A donor in a prolate valley and a magnetic field

The masses along x, y and z are 1, 1 and 2. In effective atomic units H = ½(p_x + A_x)² + ½(p_y + A_y)² + 0.25p_z² − 1/r, with A = 0.25(−y, x, 0) for a field B = 0.5. Enclose E, the lowest level with L_z = m = −1 and even parity under z → −z, in the 3D continuum.

Bounds are rounded outwards (lower ones down, upper ones up), and each ε up to which W ≥ 0 is proved is rounded down. Gaps and percentages come from the printed numbers.

Without the attraction the spectrum starts at E₀ = 0.25, the lowest Landau level.

Lowering every inverse mass to 0.5 and dropping the harmonic term leaves a Coulomb level with n = 2, so E ≥ −1/(2·0.5·2²) − 0.25 ≥ −0.5000. The kinetic energy contains 0.25(p_x² + p_y² + p_z²) and 0.25(p_x² + p_y²). Each can take part of the charge, as a Coulomb problem in 3 and 2 dimensions with n ≥ 2 and 3/2. Shares in the ratio 2 : 1.125 give E ≥ −1/6.25 − 0.25 ≥ −0.4100. From above, the trial function r e^(−λr) with nℓ = 2p has ⟨H⟩ = 0.45λ² − 0.5λ − 0.25 + 0.1875/λ², and λ = 0.99 gives E ≤ −0.1126.

To prove E ≥ ε, show that H − ε has no negative eigenvalue. For a share t of the kinetic energy, write H − ε = [t(p² + λ²)/2 − 1/r] + W. The bracket is diagonal in the Sturmians, which are Coulomb functions with the common exponent λ and ⟨1/r⟩ = 1. Its entries are tλn − 1, with n = radial nodes + ℓ + 1, so only the first few are negative. W is a sum of squares ‖Xψ‖². Projecting each Xψ on a few Sturmians can only lower it, and leaves a finite matrix (Bazley–Fox).

Take t = 0.5, λ = 0.77 and ε = −0.1483, so that W = 0.25|p_x − ip_y − 0.25i(x − iy)|² + 0.015625(x² + y²) + 0.000075 in this sector, where |X|² means X†X. Drop the last term, which is positive. Let c₁ to c₈ be ψ's coefficients on (nℓ) = 2p, 3p, 4p, 4f, 5p, 5f, 6p, 6f. The bracket is nonnegative on all others, and on these it gives
  −0.23c₁² + 0.155c₂² + 0.54c₃² + 0.54c₄² + 0.925c₅² + 0.925c₆² + 1.31c₇² + 1.31c₈².
Projected on n ≤ 4, the term in |p_x − ip_y − 0.25i(x − iy)|² adds
  0.05469(c₁ − 3.317c₂ + 7.306c₃ − 1.910c₄ − 5.234c₅ + 2.725c₆ + 1.004c₇ − 0.6570c₈)²
  + 0.3972(c₂ + 0.4119c₃ + 0.5246c₄ − 1.084c₅ + 0.4821c₆ + 0.2610c₇ − 0.1709c₈)².
The term in x² + y² adds
  0.4107(c₁ − (3/2)c₂ + (3√10/10)c₃ − (2√15/15)c₄ − (√5/10)c₅ + (√30/30)c₆)²
  + 0.7187(c₂ − (3√10/5)c₃ + (8√15/105)c₄ + (3√5/5)c₅ − 0.5738c₆ − (2√35/35)c₇ + (2√15/35)c₈)²
  + 0.3765(c₃ − (25√2/22)c₅ + (2√14/11)c₇)²
  + 0.4303(c₄ − (29√2/44)c₆ + (3/11)c₈)²
  + 0.05445(c₅ − (2√7/7)c₇)²
  + 0.2520(c₆ − (√2/3)c₈)².
The sum has the diagonal 0.235, 2.80, 6.86, 1.45, 5.23, 2.30, 1.68, 1.47. Eliminating c₈ down to c₁ gives the pivots 1.47, 1.67, 2.11, 3.61, 1.20, 2.06, 1.04, 0.0046. With no negative pivots, E ≥ −0.1483.

Now every square is projected on n ≤ N + 1. The upper bound is Rayleigh–Ritz's on n ≤ N, with its own λ, and both are checked in interval arithmetic.
N | functions | λ | t | lower | upper | gap/binding | seconds, given λ
2 | 1 | 1.5 | 0.24 | −0.146 | −0.112 | 0.089 | 0.02
3 | 2 | 1.5 | 0.237 | −0.1355 | −0.1286 | 0.018 | 0.02
4 | 4 | 1.9 | 0.16 | −0.13420 | −0.1320 | 0.0057 | 0.03
6 | 9 | 1.9 | 0.16 | −0.133678 | −0.133526 | 4.0e-4 | 0.02
8 | 16 | 2.5 | 0.1 | −0.133622 | −0.1336021 | 5.2e-5 | 0.02
11 | 30 | 2.5 | 0.1 | −0.1336116 | −0.13360959 | 5.2e-6 | 0.03
15 | 56 | 3 | 0.076 | −0.13360990 | −0.13360964 | 6.8e-7 | 0.03
The binding energy obeys 0.38360964 ≤ E₀ − E ≤ 0.38360990, and relative gaps use its lower end. The earlier lower bounds fall short of the best upper one by 95.5% (heaviest mass), 72% (split charge) and 3.8% (the worked projection).

At N = 8 and ε = −0.133622, W = 0.45|p_x − ip_y − 0.25i(x − iy)|² + 0.003125(x² + y²) + 0.2p_z² + 0.021122. Without the term in |p_x − ip_y − 0.25i(x − iy)|², the bound is −0.65; without x² + y², the bound is −0.152; without p_z², the bound is −0.195.

Keeping only the lowest angular momenta (up to max ℓ + 1 in the projections), at N = 8 and the same λ, with t searched afresh:
max ℓ | its weight in ψ at N = 15 (uncertified) | lower | upper
1 | 0.9989 | −0.13452 | −0.13297
3 | 9.8e-4 | −0.133635 | −0.133555
5 | 7.3e-5 | −0.133622 | −0.1336021

At N = 8 and λ = 2.5, a small t leaves more Sturmians with tλn < 1, and a large t makes W ≥ 0 fail sooner:
t | 1/(tλ) | W ≥ 0 is proved up to ε = | lower
0.01 | 40.0 | 0.2137 | none found
0.03 | 13.3 | 0.1412 | none found
0.06 | 6.67 | 0.0325 | −0.133651
0.1 | 4.00 | −0.1125 | −0.133622
0.2 | 2.00 | −0.4750 | −0.476

The best Ritz function's moments (uncertified), with the first trial's in brackets, are ⟨1/r⟩ ≈ 0.471 (0.495), ⟨x² + y²⟩ ≈ 5.63 (6.12), ⟨z²⟩ ≈ 1.47 (1.53), ⟨p_x² + p_y²⟩ ≈ 0.731 (0.784) and ⟨p_z²⟩ ≈ 0.184 (0.196).

Other levels, bounded the same way:
sector | level | lower | upper | level − E ≥ | ≤
m = 0, even in z | 1 | −0.57827 | −0.57818 | −0.44467 | −0.44457
m = 0, odd in z | 1 | −0.06551 | −0.06550 | 0.06809 | 0.06811
m = −1, odd in z | 1 | 0.02799 | 0.02801 | 0.16159 | 0.16162

The sector's lowest level of H + gp_z² is concave in g, and its slope is the mean ⟨p_z²⟩. So the chords between lower bounds at ±g and E ≤ −0.13360964 enclose that mean.
g | lower at g | lower at −g | mean ≥ | ≤
0.07 | −0.12196969 | −0.14817534 | 0.166 | 0.209
0.007 | −0.13233706 | −0.13491111 | 0.1817 | 0.1860
0.0008 | −0.13346302 | −0.13375715 | 0.1832 | 0.1844